The hyperfine ground state of a quantum dot with 101 nuclei

A spin 1/2, S₁, has H = Σ A S₁·I (model values, MHz) with 1 × ¹¹⁵In (I = 9/2, A = 30), 50 × ²⁷Al (I = 5/2, A = 12) and 50 × ⁷⁵As (I = 3/2, A = 2). Bound the lowest energy E₀.

Bounds are rounded outwards (lower ones down, upper ones up), term by term in the sums for δ and for the coupled state. Errors come from the printed bounds.

E₀ is at least the sum of the minima of H's parts, and for spins a ≤ b a dot product lies between −a(b+1) and ab. Nucleus by nucleus, E₀ ≥ −30×(1/2)×(9/2 + 1) − 50×12×(1/2)×(5/2 + 1) − 50×2×(1/2)×(3/2 + 1) = −1257.5.

Call the groups' total spins S₂ to S₄. A star of bonds has no sign problem, so by Perron–Frobenius the ground state has each at its largest size, K = 9/2 for S₂, 50×5/2 = 125 for S₃ and 50×3/2 = 75 for S₄. Lieb–Mattis gives its total spin, S = |9/2 + 125 + 75 − 1/2| = 204. The collinear state gives E₀ ≤ −(1/2)×(30×9/2 + 12×125 + 2×75) = −892.5, and group by group E₀ ≥ −30×(1/2)×(9/2 + 1) − 12×(1/2)×(125 + 1) − 2×(1/2)×(75 + 1) = −914.5.

Slice the couplings into nested layers, each with one coupling to a sum of spins S(…):
  18 S₁·S₂ ≥ −18×(1/2)×(9/2 + 1) = −49.5
  10 S₁·S(2,3) ≥ −10×(1/2)×(259/2 + 1) = −652.5
  2 S₁·S(2,3,4) ≥ −2×(1/2)×(409/2 + 1) = −205.5
So E₀ ≥ −907.5.

For spin 1/2 and A > 0 the ground state has every group up and the central spin down, mixed with single flip-flops. Its energy is −ΣAK/2 − δ, where the secular equation reads δ = Σ A²K/(2ΣAK + 2δ − A). Here 2ΣAK = 3570 and A²K = 30²×9/2 = 4050, 12²×125 = 18000, 2²×75 = 300. The right side falls with δ, so upper and lower bounds alternate, starting from half the largest A:
  δ ≤ 15 gives δ ≥ 4050/3570 + 18000/3588 + 300/3598 ≥ 1.134 + 5.016 + 0.083 = 6.233
  δ ≥ 6.233 gives δ ≤ 4050/3552.466 + 18000/3570.466 + 300/3580.466 ≤ 1.141 + 5.042 + 0.084 = 6.267
So E₀ ≥ −(3570/4 + 6.267) = −898.767, and E₀ ≤ −898.733.

From above, couple spins of sizes a and b to c (a ⊗ b → c), step by step. In a coupled state Sᵢ acts as gᵢS(X) (projection theorem), with g = 1 at first. Joining X to Y adds the energy G times the product S(X)·S(Y), where G = Σ A gᵢgⱼ over the bonds between them:
  Align S(2,3) to 259/2: g = 9/259 for spin 9/2 and 250/259 for spin 125.
  S₁ with S(2,3), 1/2 ⊗ 259/2 → 129: product (16770 − 0.75 − 16899.75)/2 = −65.25, G = 30×(9/259) + 12×(250/259) = 3270/259, energy < −823.81; g scales by (0.75 − 65.25)/16770 = −1/260 and 261/260.
  S(1,2,3) with S₄, 129 ⊗ 75 → 204: product (41820 − 16770 − 5700)/2 = 9675, G = 2×(−1/260) = −1/130, energy −1935/26.
So E₀ ≤ −823.81 − 1935/26 < −898.23, with S = 204.

Diagonalizing 4 states certifies −898.7651 ≤ E₀ ≤ −898.7650 MHz. Measured from the upper end, and relative to the 6.265 that it gains below the collinear state, the errors are 5726% for nuclei, 251% for groups, 139% for layers, 0.032% for δ's lower bound on E₀ and 8.5% for the coupled state. At total Sᶻ = 204, ⟨Sᶻ⟩ ≈ −0.496 for S₁, 4.499 for S₂, 124.997 for S₃ and 75.000 for S₄.